Relaxation rate of a kinetically constrained spin chain

In equilibrium the sites of an infinite chain independently hold 0 or 1, with probabilities 1/4 and 3/4. Site i is redrawn at rate 1 in the surroundings ·00, ·11 (the dot is site i), and is frozen otherwise. Bound the generator's gap Δ.

All bounds are rounded outwards (lower ones down, upper ones up). The percentage width comes from the printed bounds.

Minus the generator is H = Σhᵢ, where hᵢ = g(1 − average over site i), and the rate g depends on the context, which is written with a dot for that site. A site with 11 on its right is always mobile, so that string can spread to free any site, and only constants are invariant.

On 2 free sites (in parentheses) between fixed ones, the nonzero blocks of H are
(00,01,10,11)00: [[6,−3,−3,0], [−1,1,0,0], [−1,0,4,−3], [0,0,−1,1]]/4, characteristic polynomial x(x − 1)(4x² − 8x + 1), eigenvalues 0, (2 − √3)/2, 1, (2 + √3)/2
(00,10)01 (and 1 more with this spectrum): [[3,−3], [−1,1]]/4, eigenvalues 0, 1
(00,01,10,11)11: [[3,−3,0,0], [−1,4,0,−3], [0,0,3,−3], [0,−1,−1,2]]/4, eigenvalues 0, 1/2, 1, 3/2

On 3 free sites, the slowest blocks of H are
(000,001,010,011,100,101,110,111)00: [[9,−3,−3,0,−3,0,0,0], [−1,1,0,0,0,0,0,0], [−1,0,4,−3,0,0,0,0], [0,0,−1,4,0,0,0,−3], [−1,0,0,0,7,−3,−3,0], [0,0,0,0,−1,1,0,0], [0,0,0,0,−1,0,4,−3], [0,0,0,−1,0,0,−1,2]]/4, characteristic polynomial x(x − 1)(4x² − 8x + 1)(32x⁴ − 160x³ + 240x² − 116x + 13), eigenvalues 0, (2 − √3)/2, 0.159, 0.622, 1, …
(000,010,100,110)01: [[6,−3,−3,0], [−1,1,0,0], [−1,0,4,−3], [0,0,−1,1]]/4, characteristic polynomial x(x − 1)(4x² − 8x + 1), eigenvalues 0, (2 − √3)/2, 1, (2 + √3)/2
(000,001,010,011,100,101,110,111)11: [[6,−3,0,0,−3,0,0,0], [−1,4,0,−3,0,0,0,0], [0,0,3,−3,0,0,0,0], [0,−1,−1,5,0,0,0,−3], [−1,0,0,0,4,−3,0,0], [0,0,0,0,−1,4,0,−3], [0,0,0,0,0,0,3,−3], [0,0,0,−1,0,−1,−1,3]]/4, characteristic polynomial x(2x − 1)(x − 1)(2x − 3)(32x⁴ − 160x³ + 272x² − 180x + 39), eigenvalues 0, 0.441, 1/2, 0.780, 1, …

Upper bounds. A test function Σₓe^(ikx)uₓ gives Δ ≤ f/S, its Dirichlet form over its variance, per site. Below, [w] is 1 where the string w occurs and 0 elsewhere. For u = [101010] at k = π, f sums probability × rate × |change|² over one direction of each move that contributes: 1010(1→0)00 27/16384 × 1/4 × 1; 10101(1→0)00 81/65536 × 1/4 × 1; 10101(1→0)11 729/65536 × 1/4 × 1. S is the Fourier sum of the covariances at all distances, and both come from unrounded values. The best few distinct bounds from each length of string, with k the best multiple of π/2 or π/3 for each u:
u | mean | covariance at distance 0, 1, … | k | S | f | Δ ≤
[0] | 1/4 | 3/16 | 0 | 3/16 | 15/128 | 5/8
[00] | 1/16 | 15/256, 3/256 | 0 | 21/256 | 3/64 | 4/7
[10] | 3/16 | 39/256, −9/256 | π | 57/256 | 15/128 | 10/19
[010] | 3/64 | 183/4096, −9/4096, 27/4096 | π | 255/4096 | 51/2048 | 2/5
[110] | 9/64 | 495/4096, −81/4096, −81/4096 | π/2 | 657/4096 | 153/2048 | 34/73
[1010] | 9/256 | 0.0339, −81/65536, 351/65536, −81/65536 | π | 3249/65536 | 153/8192 | 136/361
[01010] | 9/1024 | 0.00871, −0.0000772, 0.00157, −0.0000772, … | π | 0.01263 | 153/32768 | 0.370
[101010] | 27/4096 | 0.00655, −0.0000435, 0.00119, −0.0000435, … | π | 0.00957 | 0.00350 | 0.366
Optimizing u on 2, 3, 7, 9 sites (2, 4, 64, 256 parameters, 0.3 s) gives Δ ≤ 0.5261, 0.375, 0.255, 0.235.

Lower bounds. Let εₘ be the least nonzero level of m consecutive terms with the worst fixed boundary. Terms more than 2 apart commute, so their products are ≥ 0, and ‖h‖ ≤ 1. Squaring the block and adding its translates, as Knabe did, then gives Δ ≥ (mεₘ − 2²)/(m − 2), which no length below makes positive. More flexibly, a semidefinite program makes Σᵢⱼhᵢhⱼ/(m − |i − j|) − γΣhᵢ/m + Y⊗1 − 1⊗Y ≥ 0 on the block, where Y acts on the excited states of m − 1 terms, within each class of strings that they connect. Over all translates Y cancels and only distant products are missing, so H² ≥ γH and Δ ≥ γ.
m | largest matrix | εₘ ≥ | that boundary | unknowns in Y | γ | seconds
3 | 8 | 0.1339 | …00 | 14 | fails (≈ −0.23) | 0.02
4 | 16 | 0.1202 | …00 | 70 | 0.0341 | 0.04
5 | 32 | 0.1185 | …00 | 310 | 0.0978 | 0.09
6 | 64 | 0.1164 | …00 | 1302 | 0.109 | 0.7
7 | 128 | 0.1159 | …00 | 5334 | 0.113 | 21
8 | 256 | 0.1154 | …00 | – | not run | 0.07
9 | 512 | 0.1153 | …00 | – | not run | 0.4

What mattered at m = 6. Each version of that inequality is limited by a worst block state (uncertified), whose products at distance 0, 1, … add up to about the best γ, in units of its energy. With Y = 0 it has 8, 9, 25, 25, 17, 16% of its energy on successive terms (averaged over degenerate states), whereas Y forces equal shares.
version | % of its energy in the leading contexts | products by distance | γ
Y = 0 | ·00: 97, ·11: 3 | 1.000, −0.137, −1.088, ≈0, ≈0, ≈0 | none
no products beyond distance 2 | ·00: 65, ·11: 35 | 1.000, −0.438, −0.574 | none
full | ·00: 89, ·11: 11 | 1.000, −0.566, −0.378, 0.046, 0.005, 0.001 | 0.109

So 0.113 ≤ Δ ≤ 0.235, a width of 52% of the upper bound.